Delsarte–Yudin bounds for 59 pure states on ℂP² with the Yukawa repulsion exp(−2.5r)/r

N = 59 pure states of a system with 3 levels act as classical particles. Unit vectors x and y have the distance r = √(1 − |⟨x,y⟩|²). The energy E sums exp(−2.5r)/r over all 1711 pairs, and E₀ is its minimum.

Bounds are rounded outwards (lower ones down, upper ones up). Gaps come from the printed bounds.

Write exp(−2.5r)/r as f(t), with t = |⟨x,y⟩|². The zonal polynomials of ℂP² are P₁ = (3t − 1)/2, P₂ = (10t² − 8t + 1)/3, P₃ = (35t³ − 45t² + 15t − 1)/4, P₄ = (126t⁴ − 224t³ + 126t² − 24t + 1)/5, P₅ = (462t⁵ − 1050t⁴ + 840t³ − 280t² + 35t − 1)/6, … By the addition theorem, each structure factor S_k = 1 + (2/59) Σ_pairs P_k(t) is a sum of squares. For h = Σ c_k P_k,
E = 1740.5 c₀ − 29.5 h(1) + Σ_pairs (f − h) + 29.5 Σ_(k≥1) c_k S_k,
so E₀ ≥ 1740.5 c₀ − 29.5 h(1) if h ≤ f and c₁, c₂, … ≥ 0.

Where should h touch f? The uniform moments are ⟨t^j⟩ = 1/3, 1/6, 1/10, 1/15, 1/21, … If S₁ to S_m vanished, a particle's 58 partners would have Σ t^j = 59⟨t^j⟩ − 1 = 56/3, 53/6, 49/10, 44/15, 38/21, … up to j = m. Rule m, the Gauss or Radau quadrature for these sums, puts w partners at each root t of a polynomial. As f's derivatives are nonnegative, its Hermite interpolant there is an h ≤ f. Each has c_k ≥ 0, and proves E₀ ≥ 29.5 Σ w f. The last column is the rule's own 1 + Σ w P_(m+1)(t), which no real configuration can make negative. All entries are calculated from the unrounded t and w.
m | polynomial | t (w) | f(t) | lower bound | S_(m+1)
1 | 87t − 28 | 0.322 (58) | 0.1550 | 265.1 | −9.4
2 | t(112t − 53) | 0 (18.55), 0.473 (39.45) | 0.08208, 0.2245 | 306.1 | −6.3
3 | 500t² − 364t + 41 | 0.139 (34.44), 0.589 (23.56) | 0.1060, 0.3138 | 325.76 | −2.3
4 | t(205t² − 175t + 29) | 0 (7.8), 0.225 (31.94), 0.629 (18.26) | 0.08208, 0.1258, 0.3576 | 330.03 | 0.11
At m = 5, 805t³ − 675t² + 105t + 1 has a root outside (0, 1). Rule 4 has S₆ = 4.9, S₇ = −1.3, S₈ = 0.69, S₉ = 1.0, S₁₀ = 1.6.

For an explicit h of degree 4, round the nodes to 0, 0.23, 0.23, 0.63, 0.63 (doubled where h is tangent). Calculated unrounded and shown to 5 decimals, f's divided differences are
order 0: 0.08208, 0.12706, 0.12706, 0.35931, 0.35931
order 1: 0.19556, 0.26351, 0.58062, 1.22394
order 2: 0.29544, 0.79276, 1.6083
order 3: 0.7894, 2.03885
order 4: 1.98325
h = 0.08208 + 0.19556t + 0.29544t(t − 0.23) + 0.7894t(t − 0.23)² + 1.98325t(t − 0.23)²(t − 0.63)
= 0.08208 + 0.10328t + 0.61197t² − 1.37234t³ + 1.98325t⁴
= 0.21349 + 0.45072 P₁ + 0.41923 P₂ + 0.24611 P₃ + 0.0787 P₄.
Here f − h = t(t − 0.23)²(t − 0.63)² f⁽⁵⁾(ξ)/120 ≥ 0, h(1) = 1.408 and E₀ ≥ 330.0.

Rule 4 violates S₇ ≥ 0. Linear programs go further, with h ≤ f proved in interval arithmetic.
degree | k > 4 held at S_k ≈ 0 | nearest shells t (w) with w ≥ 0.01, uncertified | lower bound | next S_k ≤ −0.002 (k ≤ 18) | seconds
7 | 7 | 0.02 (9.96), 0.239 (30.23), 0.632 (17.81) | 330.22 | S₈ = −0.52 | 0.04
8 | 7, 8 | 0.089 (7.54), 0.252 (27.31), 0.633 (17.55) | 330.315 | – | 0.05

The best of 1000 numerical descents has, numerically, 59 inequivalent sites, with t from 0.0001 to 0.714. Its verified energy gives 330.315 ≤ E₀ ≤ 331.315. Random positions average 399.63, so the correlation energy (the amount that the upper bound saves) is 68.32. Relative to the correlation energy, the gap is 97% at degree 1, 37% at 2, 8.1% at 3, 1.9% at 4, 1.6% at 7 and 1.5% at 8.

Of the remaining gap of 1.000, Σ (f − h) supplies 59.4% (all shares are uncertified, and from unrounded values). Here the trial's pairs are assigned to the relaxed optimum's nearest shell in t:
r | partners, relaxed | partners, trial | share of gap
0.606 | 17.5 | 17.53 | 48.0%
0.865 | 27.3 | 24.71 | 10.4%
0.955 | 7.54 | 9.9 | 0.5%
1.000 | 5.61 | 5.86 | 0.5%
The S_k supply 40.6%. Forbidding P_k at degree 8 adds the last column to the relative gap. A 0 means zero within the solvers' tolerance.
k | c_k | relaxed S_k | trial S_k | share of gap | loss
1 | 0.448 | 0 | 4.4×10⁻⁵ | 0.1% | 238%
2 | 0.414 | 0 | 0.00097 | 1.2% | 82%
3 | 0.239 | 0 | 0.0037 | 2.6% | 32%
4 | 0.0741 | 0 | 0.040 | 8.7% | 5.3%
5 | 0 | 0.44 | 0.98 | 0% | 0
6 | 0 | 3.9 | 2.7 | 0% | 0
7 | 0.0117 | 0 | 0.50 | 17.3% | 0.41%
8 | 0.00683 | 0 | 0.53 | 10.7% | 0.13%

No slack term can exceed the gap, so a ground state has every r ≥ 0.25 (by interval bounds on the last f − h; the trial's least is 0.535) and S₁ ≤ 1.000/(29.5c₁) ≤ 0.076.